Casimir inequalities for the spin-(1, 5/2) Heisenberg two-leg ladder

Each cell n ∈ ℤ has spins aₙ and bₙ of lengths 1 and 5/2 (ħ = 1), and

H = Σₙ [2 (aₙ·aₙ₊₁ + bₙ·bₙ₊₁) − aₙ·bₙ].

Bound the ground-state energy per cell, e, in exact rationals by adding angular momenta.

Bounds and percentage ranges are rounded outwards (lower ends down, upper ends up), but a fraction's decimal after ≈ is rounded to the nearest. The gap and percentages come from the printed bounds.

Averaged over n, let x = ⟨aₙ·aₙ₊₁⟩, y = ⟨bₙ·bₙ₊₁⟩ and z = ⟨aₙ·bₙ⟩, so that e = 2x + 2y − z. A block here is two groups of spins, with one coupling inside each and one between them. The pairs in a group of total length A add up to [A(A + 1) − Σs(s + 1)]/2, and groups of lengths A ≥ B have a scalar product in [−B(A + 1), AB]. A block's lowest level is a linear inequality on the means, and a linear program combines these.

Single bonds give x ≥ −2, y ≥ −35/4 and z ≤ 5/2, so e ≥ −4 − 35/2 − 5/2 = −24.

Blocks of three spins:
- a₂·(a₁ + a₃) ≥ −1×(2 + 1), so x ≥ −3/2 (the last optimum had −2).
- b₂·(b₁ + b₃) ≥ −5/2×(5 + 1), so y ≥ −15/2 (was −35/4).
Then e = 2x + 2y − z ≥ −3 − 15 − 5/2 = −41/2 = −20.5. An optimal point is x = −3/2, y = −15/2, z = 5/2. Such blocks of four, five or six gain nothing in x, y and z alone.

All two-group blocks of up to six among seven consecutive spins (ordered a₁, b₁, a₂, …), with 10 unknowns, stay at −41/2.

From above, take products of blocks in which two groups at full length are coupled to their least total spin. The projection theorem gives the moments, and a bond between blocks has their product. Periods of 1, 2, 3 and 4 cells were searched.
- Single spins, repeated every two cells: point a₁, b₁ up and a₂, b₂ down. Then x = −1, y = −25/4 and z = 5/2, so e ≤ −17.
- Pairs: nothing lower was found.
- Up to five spins, repeated every four cells: couple a₂ + b₂ + a₄ + b₄ (spin 7) with b₃ to total spin 9/2, pointing down, so that, for example, ⟨a₂·b₃⟩ = −20/7, ⟨b₂·b₃⟩ = −50/7, ⟨aᶻ₂⟩ = −72/77, ⟨bᶻ₂⟩ = −180/77 and ⟨bᶻ₃⟩ = 45/22; point a₁, b₁, a₃ up. Then x = −72/77, y = (−2×450/77 − 2×50/7)/4 = −500/77 and z = (3×5/2 + 45/22)/4 = 105/44, so e ≤ −5311/308 ≈ −17.2435.

Numerically, locally translation-invariant density matrices on 6 spins certify e ≥ −19.664 (1 s for the best cluster tried), and a matrix-product state of bond dimension 32 certifies e ≤ −19.091 (1 s). The gap between the rational bounds −41/2 and −5311/308 is 3.26, about 17% of |e| ≈ 19.091. By the numerical bounds, the rational lower bound's own error is 25 to 44% of that gap.

The matrix-product state has x = −1.294, y = −7.121 and z = 2.261 (uncertified). Its excess over −41/2, which includes its own error, is the sum of each inequality's slack times its multiplier:

inequality | slack | multiplier | product
x ≥ −3/2 | 0.206 | 2 | 0.412
y ≥ −15/2 | 0.379 | 2 | 0.758
z ≤ 5/2 | 0.239 | 1 | 0.239

These products, from the rounded means, add up to 1.409.